Inner projections for two electrons on a sphere around a magnetic monopole

Two electrons on a sphere that is pierced evenly by four flux quanta have H = ½(π₁² + π₂²) + V, with V = 8/r along the chord r, for unit radius. For a radius of 8 bohr the energy is E/64 hartree. The π are kinetic momenta, every Landau level is kept, and there is no Zeeman term. E is the third level with total angular momentum 0, whose states are spatially symmetric.

Bounds are rounded outwards (lower ones down, upper ones up). Gaps come from the printed numbers.

Write the state as f(r) times the free state in the lowest Landau level. On f, H = 2 + K + V, and means ⟨…⟩ have the weight r⁹ on [0, 2]. Here Krᵏ = ¼k(k + 10) rᵏ − k(k + 8) rᵏ⁻², so Kr = −9/r + (11/4)r, Kr² = −20 + 6r² and Kr³ = −33r + (39/4)r³. Its levels are 0, 6, 14, 24, 36, … ⟨Krᵏ⟩ = 0 and ⟨r⟩ = 20/11 give ⟨r⁻¹⟩ = 5/9, ⟨r²⟩ = 10/3, ⟨r³⟩ = 80/13, ⟨r⁴⟩ = 80/7, ⟨r⁵⟩ = 64/3, ⟨r⁶⟩ = 40, ⟨r⁷⟩ = 1280/17, ⟨r⁸⟩ = 1280/9 and ⟨r⁹⟩ = 5120/19.

Schwarz's inequality gives V ≥ |g⟩⟨g|/⟨g²/V⟩ for any g. Choosing g = (K − ε)f makes this weaker repulsion solvable: it lifts as many of K's levels above ε as the quadratic form G = ⟨fg⟩ + ⟨g²/V⟩ has negative directions. Try f = 1 − (7/10)r² + (7/60)r⁴, with Kf = 14 − (49/5)r² + (49/30)r⁴ and 1/V = r/8:
⟨f²⟩ = ⟨1 − (7/5)r² + (217/300)r⁴ − (49/300)r⁶ + (49/3600)r⁸⟩ = 1 − 14/3 + 124/15 − 98/15 + 784/405 = 1/405
⟨rf²⟩ = ⟨r − (7/5)r³ + (217/300)r⁵ − (49/300)r⁷ + (49/3600)r⁹⟩ = 20/11 − 112/13 + 3472/225 − 3136/255 + 3136/855 = 12836/3464175.
So G = (3209/6928350)(ε − 14)² − (1/405)(ε − 14), negative from 14.000 to 19.331. Hence E − 2 ≥ 19.330.

At ε = 19.605, one of three levels must be lifted:
f = 1 − 7.4555r + 7.6567r² − 2.1073r³
g = 67.0995/r − 172.739 + 195.2033525r − 104.1694035r² + 20.7674415r³
⟨fg⟩ ≈ −0.0709601
⟨g²/V⟩ ≈ 0.0709520.
G ≈ −0.0000081 < 0, so E − 2 ≥ 19.605. Bazley's projection on 3, 4, 8, 16 and 32 of K's eigenfunctions gives 19.559, 19.666, 19.677030, 19.67709995 and 19.677100268.

Building f from the first n of 1, r, r², …, with Rayleigh–Ritz in the same, encloses E − 2. Gaps are relative to V's shift of this level, about 5.68.
n | lower | upper | gap | time
6 | 19.677100193 | 19.677100282 | 1.6×10⁻⁶% | 20 ms
8 | 19.67710026926 | 19.67710026927 | 1.8×10⁻¹⁰% | 30 ms
So 21.67710026926 ≤ E ≤ 21.67710026927.